Bound states of a waveguide junction with three leads

· A B C D · ·
· · E F · · ↑
· · · G H I J
· · K L · · ↓
M N O · · · ·
P Q R · · · ·
· · ↓ · · · ·

The lettered columns are 3, 3, 3, 2, 3, 2 and 2 wide, and the rows, from the top, 2, 3, 2, 3, 2 and 3 high. Each arrow continues its row or column to infinity. With hard walls, bound the eigenvalues λₙ of −∇² below the continuum.

Bounds are rounded outwards (lower ones down, upper ones up). Gaps and binding energies come from the printed numbers.

The leads are 2 and 3 wide, so the continuum's edge is π²/9 = 1.096623. Hersch's method gives each shared border its own number p, and adds p∫ψ² over that border to the energy on one side and −p∫ψ² on the other, which changes nothing in total. Each piece then separates into intervals with these Robin coefficients at their ends (∞ at walls), and λ₁ is at least the lowest piece's level. The table gives each interval's two coefficients and its ground state, with rounded constants and coordinates measured within the piece, and adds up the exact levels, each rounded down.

piece | x ends: ground state | y ends: ground state | level ≥
A | (∞, −1.42): sinh(1.42x) | (∞, ∞): sin(πy/2) | −2.015 + 2.467 = 0.452
B | (1.42, 0.41): sin(0.593x + 0.40) | (−0.43, ∞): sin(0.320(2−y)) | 0.351 + 0.102 = 0.453
C | (−0.41, 1.42): sinh(0.215(2−x) + 0.15) | (−0.11, ∞): sin(0.708(2−y)) | −0.047 + 0.501 = 0.454
D | (−1.42, ∞): sinh(1.42(3−x)) | (∞, ∞): sin(πy/2) | −2.015 + 2.467 = 0.452
E | (∞, −0.38): sinh(0.219x) | (∞, 0.43): sin(0.706y) | −0.048 + 0.498 = 0.450
F | (0.38, ∞): sin(0.972(2−x)) | (−0.68, 0.11): cosh(0.695(3−y) + 0.16) | 0.944 − 0.484 = 0.460
G | (∞, 1.42): sin(1.22x) | (−1, 0.68): cosh(1.01(2−y) + 0.82) | 1.480 − 1.014 = 0.466
H | (−1.42, 1.41): cosh(1.42(3−x) + 2.8) | (∞, ∞): sin(πy/2) | −2.017 + 2.467 = 0.450
I | (−1.41, 0.79): cosh(1.41(2−x) + 0.63) | (∞, ∞): sin(πy/2) | −1.997 + 2.467 = 0.470
J | (−0.79, ∞): sinh(0.699(2−x)) | (1.42, 1.42): cos(0.971y − 0.97) | −0.489 + 0.942 = 0.453
K | (∞, 0.63): sin(0.755x) | (−0.44, ∞): sinh(0.337(3−y)) | 0.570 − 0.114 = 0.456
L | (−0.63, ∞): sinh(0.453(2−x)) | (∞, 1): sin(0.819y) | −0.206 + 0.670 = 0.464
M | (∞, −0.26): sin(0.265x) | (−0.21, ∞): sin(0.623(2−y)) | 0.070 + 0.387 = 0.457
N | (0.26, −0.1): sin(0.153x + 0.53) | (−0.17, ∞): sin(0.659(2−y)) | 0.023 + 0.434 = 0.457
O | (0.1, ∞): sin(0.580(3−x)) | (−0.08, 0.44): cos(0.341y + 0.23) | 0.336 + 0.116 = 0.452
P | (∞, −0.28): sin(0.227x) | (∞, 0.21): sin(0.631y) | 0.051 + 0.397 = 0.448
Q | (0.28, 0): cos(0.269(3−x)) | (∞, 0.17): sin(0.614y) | 0.072 + 0.376 = 0.448
R | (0, ∞): cos(πx/6) | (0.8, 0.08): sin(0.424y + 0.49) | 0.274 + 0.179 = 0.453

The lead at R, with p = −0.8, has π²/9 − 0.8² ≥ 0.456 and the leads at J, with p = −1.42, have π²/4 − 1.42² ≥ 0.451. So λ₁ ≥ 0.448.

Cutting off a lead 1.5 widths down with a Robin wall of coefficient κ leaves a tail that costs at least its threshold minus κ². So λₙ is at least the smaller of that and the cut region's n-th level, which finite elements bound by Lehmann–Goerisch. The same functions, with tails that decay at the rate κ, give upper bounds. Binding is the edge minus the upper bound.

n | widest lead's κ | lower | upper | binding/edge | gap/binding
1 | 0.7846 | 0.480803 | 0.480806 | 56.2% | 0.00049%
2 | 0.5946 | 0.742863 | 0.742896 | 32.3% | 0.0093%
3 | 0.549 | 0.795065 | 0.795071 | 27.5% | 0.0020%
4 | 0.1748 | 1.06599 | 1.06605 | 2.79% | 0.20%

Neumann cuts at the arrows' tails (Robin ones in narrower leads) leave level 5 at or above 1.296, so exactly four levels lie below the edge. The maps give the trial probabilities in percent (uncertified), with the sign of ψ, or ± where both signs matter.

n = 1, with 1% in the leads:
 · <1 <1 <1 <1  ·  ·
 ·  · <1 <1  ·  ·  ·
 ·  ·  · <1 <1 <1 <1
 ·  ·  1 <1  ·  ·  ·
 4 17 10  ·  ·  ·  ·
 9 38 20  ·  ·  ·  ·

n = 2, with under 1% in the leads:
  ·  <1 +22 +11  <1   ·   ·
  ·   · +45 +22   ·   ·   ·
  ·   ·   ·  <1  <1  <1  <1
  ·   ·  <1  <1   ·   ·   ·
 <1  <1  <1   ·   ·   ·   ·
 <1  <1  <1   ·   ·   ·   ·

n = 3, with 2% in the leads:
  ·  <1  <1  <1  <1   ·   ·
  ·   ·  <1  <1   ·   ·   ·
  ·   ·   ·  <1  <1  <1  <1
  ·   ·  −5  <1   ·   ·   ·
+12  ±6 −14   ·   ·   ·   ·
+26 ±13 −22   ·   ·   ·   ·

n = 4, with 15% in the leads:
  ·  <1  <1  <1  <1   ·   ·
  ·   ·  <1  <1   ·   ·   ·
  ·   ·   ·  <1  <1  <1  <1
  ·   · +44 +11   ·   ·   ·
 +1  <1 +13   ·   ·   ·   ·
 +1  −3 −12   ·   ·   ·   ·